CN¹²⁺ at a bond length of 1, 5dπ state: a lower bound for an excited state, by cutting at its nodes

An electron moves around two fixed nuclei on the z axis: A, of charge 7, at z = −0.5, and B, of charge 6, at z = 0.5. Its distances are a from A and b from B. In atomic units, without the constant Coulomb energy between A and B,
  H = −∇²/2 + V, with V = −7/a − 6/b.
Use the prolate spheroidal coordinates λ = a + b and μ = a − b, and let p = λ² − μ², so that λ ≥ 1, −1 ≤ μ ≤ 1 and V = 2μ/p − 26λ/p. The eigenfunctions with angular momentum 1 about the axis can be taken to be (x + iy) times a function of λ times a function of μ. E is the energy of the one with two nodes in λ and one node in μ, named here by its united-atom limit. Numerically, E ≈ −3.30949 (computed). The task is to prove E ≥ −3.32 without a basis set.

With the factor x + iy taken out, 0.5p(H + 3.32) acts as the sum of
  L = −(λ² − 1)∂²/∂λ² − 4λ∂/∂λ + 1.66λ² − 13λ and
  M = −(1 − μ²)∂²/∂μ² + 4μ∂/∂μ + μ − 1.66μ².
Let F be L's eigenvalue with two nodes, and G be M's with one node. If −3.32 is replaced by a higher energy, F + G falls, because p > 0, and it vanishes at E. So the claim is that F + G ≥ 0. Numerically F ≈ −3.2364 and G ≈ 3.2990, so the two lower bounds can afford to lose 0.0626 between them.

To bound an eigenvalue with n nodes, cut the range at any n points. Vanishing there is n conditions, so by the min–max principle the eigenvalue is at least the lowest of the pieces' own lowest eigenvalues, for functions that vanish at the cuts. Nothing is lost if the cuts are at the true nodes. By Barta's inequality, a piece's lowest eigenvalue is at least the infimum of w = Lφ/φ, or Mφ/φ, for any smooth φ that is positive inside it. Take φ to be exp(−S) times a factor that vanishes at the cuts, with separate coefficients in S on each piece. Each round works on one variable, and first tries moving its cuts, if any are free to move. If there are none, or that wins back too little of the loss, it adds a term instead. The terms to try are drawn at random from a short list, with some constants sized from the computed mean of λ on its outermost piece. They are judged by the total over the pieces, since moving the cuts can share out a gain. Optimized values are only computed. The losses come from the printed numbers, as does the final percentage, which is rounded up.

A hydrogen-like 5d orbital with this energy has its radial nodes at r ≈ 0.845 and 1.87. At that distance from the axis in the midplane, λ = √(1 + 4r²), so first cut at λ = 2 and 3.9.
On 1 ≤ λ ≤ 2, with φ = (2 − λ) exp(−αλ),
  w = −α²(λ² − 1) + (4α − 13)λ + 1.66λ² − 2α(λ² − 1)/(2 − λ) + 4λ/(2 − λ).
The best choice is α ≈ 1.05, for which inf w ≈ −4.2.
On 2 ≤ λ ≤ 3.9, with φ = (3.9 − λ)(λ − 2) exp(−αλ),
  w = −α²(λ² − 1) + (4α − 13)λ + 1.66λ² − (2 + 23.6λ − 10λ²)/((3.9 − λ)(λ − 2)) + 2α(5.9 − 2λ)(λ² − 1)/((3.9 − λ)(λ − 2)).
The best choice is α ≈ 0.980, for which inf w ≈ −2.7.
On λ ≥ 3.9, with φ = (λ − 3.9) exp(−αλ),
  w = −α²(λ² − 1) + (4α − 13)λ + 1.66λ² + 2α(λ² − 1)/(λ − 3.9) − 4λ/(λ − 3.9).
The best choice is α ≈ 0.879, for which inf w ≈ −6.4.

First cut μ at the node of the united atom's spherical harmonic, μ = 0.
On −1 ≤ μ ≤ 0, with φ = −μ exp(−αμ),
  w = 2α(1 − μ²)/μ + 4 − α²(1 − μ²) + (1 − 4α)μ − 1.66μ².
The best choice is α ≈ 0.000, for which inf w ≈ 1.34.
On 0 ≤ μ ≤ 1, with φ = μ exp(−αμ),
  w = 2α(1 − μ²)/μ + 4 − α²(1 − μ²) + (1 − 4α)μ − 1.66μ².
The best choice is α ≈ 0.000, for which inf w ≈ 3.34.

Round 1. The bounds lose 3.2 on F and 2.0 on G, so work on F. The lowest piece is λ ≥ 3.9. A piece's level rises as it shrinks, so adjust the cuts numerically, towards equal bounds. Rounded, the new cuts are at λ = 2.03 and 4.1, and inf w on the pieces is −4.47, −4.48 and −4.43.

Round 2. The bounds lose 1.2 on F and 2.0 on G, so work on G. The lowest piece is −1 ≤ μ ≤ 0. A piece's level rises as it shrinks, so adjust the cut numerically, towards equal bounds. Rounded, the new cut is at μ = −0.08, and inf w on the pieces is 2.33 and 2.40.

Round 3. The bounds lose 1.2 on F and 0.97 on G, so work on F. An attempt to move the cuts gains little. The piece whose bound is furthest below its own computed level is λ ≥ 4.1, where the best S is about 0.87λ, for which w is 98.2, −0.1, −4.1, 19.3 and 140.4 at λ = 4.2, 5, 6.4, 10.1 and 17.3. Try another term in S:
  term | inf w on each piece
  ln(λ) | −4.11, −3.84, −1.96
  λ² | −4.06, −4.04, −4.43
  1/(10 + λ) | −4.04, −3.97, −2.67
  ln(10 + λ) | −4.04, −4.00, −3.52
  1/(1 + λ) | −4.09, −3.84, −1.15
On the unbounded piece, λ² or λ³ would send w to −∞, so neither is ever used there, and the last entry in such a row is just the old bound.
Keep 1/(1 + λ), which has the highest total, so that S = αλ + β/(1 + λ).

Round 4. The bounds lose 0.85 on F and 0.97 on G, so work on G. An attempt to move the cut gains little. The piece whose bound is furthest below its own computed level is −0.08 ≤ μ ≤ 1, where the best S is about 0.1611μ, for which w is 4.00, 3.94, 3.61, 3.22 and 2.71 at μ = 0, 0.2, 0.5, 0.7 and 0.9. Try another term in S:
  term | inf w on each piece
  ln(1 + μ²) | 3.065, 3.213
  1/(2 − μ) | 3.170, 3.271
  μ⁶ | 2.903, 3.006
  μ² | 3.189, 3.377
Keep μ², which has the highest total, so that S = αμ + βμ².

Round 5. The bounds lose 0.85 on F and 0.11 on G, so work on F. The lowest piece is 1 ≤ λ ≤ 2.03. A piece's level rises as it shrinks, so adjust the cuts numerically, towards equal bounds. Rounded, the new cuts are at λ = 1.953 and 3.914, and inf w on the pieces is −3.305, −3.306 and −3.302.

Round 6. The bounds lose 0.070 on F and 0.11 on G, so work on G. The lowest piece is −1 ≤ μ ≤ −0.08. A piece's level rises as it shrinks, so adjust the cut numerically, towards equal bounds. Rounded, the new cut is at μ = −0.0933, and inf w on the pieces is 3.2965 and 3.2964.

Round 7. The bounds lose 0.070 on F and 0.0026 on G, so work on F. An attempt to move the cuts gains little. The piece whose bound is furthest below its own computed level is 1.953 ≤ λ ≤ 3.914, where the best S is about 1.13604λ + 2.25/(1 + λ), for which w is −3.146, −3.237, −3.304, −3.128 and −0.554 at λ = 2.1, 2.5, 2.9, 3.4 and 3.8. Try another term in S:
  term | inf w on each piece
  ln(1 + λ) | −3.246, −3.235, −3.293
  1/λ | −3.253, −3.241, −3.283
  λ³ | −3.240, −3.250, −3.302
Keep ln(1 + λ), which has the highest total, so that S = αλ + β/(1 + λ) + γ ln(1 + λ).

Round 8. The bounds lose 0.057 on F and 0.0026 on G, so work on F. The lowest piece is λ ≥ 3.914. A piece's level rises as it shrinks, so adjust the cuts numerically, towards equal bounds. Rounded, the new cuts are at λ = 1.9539 and 3.9173, and inf w on the pieces is −3.2556, −3.2568 and −3.2556.

The bounds are now about −3.2568 and 3.2964, whose sum is safely positive. So it is enough to prove F ≥ −3.28 and G ≥ 3.28. On each piece, try subsets of the terms, and keep the fewest that leave room for rounding. Round their coefficients one at a time, optimizing the rest again. With these rounded coefficients, each piece's inequality is one for a polynomial on an interval, and is proved by Bernstein subdivision:
  1 ≤ λ ≤ 1.9539: φ = (1.9539 − λ) exp(−S) with S = 2.72λ − 3/(1 + λ) − 5 ln(1 + λ) gives w ≥ −3.28
  1.9539 ≤ λ ≤ 3.9173: φ = (3.9173 − λ)(λ − 1.9539) exp(−S) with S = 1.2828λ + 0.58/(1 + λ) − ln(1 + λ) gives w ≥ −3.28
  λ ≥ 3.9173: φ = (λ − 3.9173) exp(−S) with S = 1.179λ + 14.5/(1 + λ) gives w ≥ −3.28
  −1 ≤ μ ≤ −0.0933: φ = (−0.0933 − μ) exp(−S) with S = 0.167μ − 0.11μ² gives w ≥ 3.28
  −0.0933 ≤ μ ≤ 1: φ = (0.0933 + μ) exp(−S) with S = 0.166μ − 0.12μ² gives w ≥ 3.28
Hence F + G ≥ 0, and E ≥ −3.32, which is within 0.32% of the computed E.